A wire network of seven cells at flux 1/6 per square

· 1 · 2 ·
3 4 4 5 6
3 · 7 · ·

Equal digits mark the unit squares of one cell, and thin wires follow the cells' outlines. With f = 1/6 flux quanta per square, bound the lowest eigenvalue λ of (−i d/ds − a)², where a is the vector potential along a wire and junctions are Kirchhoff. In a superconductor, λ sets the Little–Parks shift of Tc.

Bounds are rounded outwards (lower ones down, upper ones up). Percentages come from the printed bounds.

From the picture's lower left corner, the junctions are at A(1, 2), B(2, 2), C(3, 2), D(4, 2), E(1, 1), F(2, 1), G(3, 1), H(4, 1). A ring of length P whose flux is δ from an integer costs at least (2πδ/P)². Share out each wire's kinetic energy among rings:

cells enclosed | wires | P | flux | level | share | share×level ≥
1 | AB AB′ | 4 | 1/6 | π²/144 | 2/3 | 0.0456
2 | CD CD′ | 4 | 1/6 | π²/144 | 1/2 | 0.0342
3 | AE AE′ | 6 | 1/3 | π²/81 | 7/12 | 0.0710
6 | DH DH′ | 4 | 1/6 | π²/144 | 1/2 | 0.0342
7 | FG FG′ | 4 | 1/6 | π²/144 | 2/3 | 0.0456
1, 4 | AB′ AE BC CG EF FG | 8 | 1/2 | π²/64 | 1/6 | 0.0257
2, 5 | CD′ CG DH GH | 6 | 1/3 | π²/81 | 1/4 | 0.0304
3, 4 | AB AE′ BC CG EF FG | 10 | 2/3 | π²/225 | 1/12 | 0.0036
4, 5 | AB AE BC CD DH EF FG GH | 8 | 1/2 | π²/64 | 1/12 | 0.0128
4, 7 | AB AE BC CG EF FG′ | 8 | 1/2 | π²/64 | 1/6 | 0.0257
5, 6 | CD CG DH′ GH | 6 | 1/3 | π²/81 | 1/4 | 0.0304
2, 5, 6 | CD′ CG DH′ GH | 8 | 1/2 | π²/64 | 1/12 | 0.0128
1, 2, 3, 4, 5, 6, 7 | AB′ AE′ BC CD′ DH′ EF FG′ GH | 20 | 3/2 | π²/400 | 1/6 | 0.0041

No wire's shares may exceed 1 in all, and each wire collects share×level from every ring through it. The phase θ is for later.

wire | cells beside it | ℓ | θ = 2πf∫x dy | share used | cost per probability
AB | 1, 4 | 1 | 0 | 1 | 0.0456 + 0.0036 + 0.0128 + 0.0257 = 0.0877
AB′ | 1 | 3 | −π/3 | 1 | 0.0456 + 0.0257 + 0.0041 = 0.0754
AE | 3, 4 | 1 | −π/3 | 1 | 0.0710 + 0.0257 + 0.0128 + 0.0257 = 0.1352
AE′ | 3 | 5 | π/3 | 5/6 | 0.0710 + 0.0036 + 0.0041 = 0.0787
BC | 4 | 1 | 0 | 2/3 | 0.0257 + 0.0036 + 0.0128 + 0.0257 + 0.0041 = 0.0719
CD | 2, 5 | 1 | 0 | 5/6 | 0.0342 + 0.0128 + 0.0304 = 0.0774
CD′ | 2 | 3 | −π/3 | 1 | 0.0342 + 0.0304 + 0.0128 + 0.0041 = 0.0815
CG | 4, 5 | 1 | −π | 1 | 0.0257 + 0.0304 + 0.0036 + 0.0257 + 0.0304 + 0.0128 = 0.1286
DH | 5, 6 | 1 | −4π/3 | 5/6 | 0.0342 + 0.0304 + 0.0128 = 0.0774
DH′ | 6 | 3 | −5π/3 | 1 | 0.0342 + 0.0304 + 0.0128 + 0.0041 = 0.0815
EF | 4 | 1 | 0 | 2/3 | 0.0257 + 0.0036 + 0.0128 + 0.0257 + 0.0041 = 0.0719
FG | 4, 7 | 1 | 0 | 1 | 0.0456 + 0.0257 + 0.0036 + 0.0128 = 0.0877
FG′ | 7 | 3 | π/3 | 1 | 0.0456 + 0.0257 + 0.0041 = 0.0754
GH | 5 | 1 | 0 | 5/6 | 0.0304 + 0.0128 + 0.0304 + 0.0128 + 0.0041 = 0.0905

The cheapest wire bounds the whole, so λ ≥ 0.0719, set by BC and EF. From above, London's trial state has constant modulus. If its phase winds (0, 0, 0, 1, 0, 0, 0) times around the cells, its loop currents 2πj obey Kirchhoff's equations, with lengths as resistances and winding − flux as the source:

4j₁ − j₄ = −1/6
4j₂ − j₅ = −1/6
6j₃ − j₄ = −1/3
−j₁ − j₃ + 6j₄ − j₅ − j₇ = 1 − 1/3
−j₂ − j₄ + 4j₅ − j₆ = −1/6
−j₅ + 4j₆ = −1/6
−j₄ + 4j₇ = −1/6

Thus j ≈ (−0.0191, −0.0531, −0.0405, 0.0904, −0.0456, −0.0531, −0.0191), and Σj×(right side) ≈ 0.1054. Times 4π², over the total length 26, this gives λ ≤ 0.1601. The windings (0, 0, 0, 0, 0, 0, 0) give the next-lowest value, 0.1864.

Solving on each wire gives an exact count. The levels below k² number Σ⌊kℓ/π⌋ plus the negative pivots of the Hermitian matrix with diagonal Σ cot kℓ and off-diagonals −Σexp(iθ)/sin kℓ.

Here every kℓ is below π, so only the pivots count.

k | pivots, A to H | count
0.3792 | 5.14, 3.25, 5.74, 3.94, 2.42, 2.47, 3.45, 0.0034 | 0
0.3793 | 5.14, 3.25, 5.74, 3.94, 2.42, 2.46, 3.45, −0.00073 | 1

The count gives 0.143792 ≤ λ ≤ 0.143869. The rings reach 50% of that upper bound, and London's exceeds it by 11%.

The three methods at this and other fields:

flux f | rings' bound, best shares | λ | London's bound | windings
1/16 | 0.0173 | 0.0261 to 0.0262 | 0.0263 | (0, 0, 0, 0, 0, 0, 0)
1/8 | 0.0597 | 0.102 to 0.103 | 0.105 | (0, 0, 0, 0, 0, 0, 0)
1/6 | 0.0770 | 0.143792 to 0.143869 | 0.161 | (0, 0, 0, 1, 0, 0, 0)
3/16 | 0.0804 | 0.157 to 0.158 | 0.169 | (0, 0, 0, 1, 0, 0, 0)
1/4 | 0.116 | 0.220 to 0.221 | 0.230 | (0, 0, 0, 1, 0, 0, 0)
3/8 | 0.0836 | 0.179 to 0.180 | 0.329 | (0, 0, 1, 1, 1, 0, 0)
1/2 | 0.0474 | 0.145 to 0.146 | 0.409 | (0, 0, 1, 1, 1, 0, 1)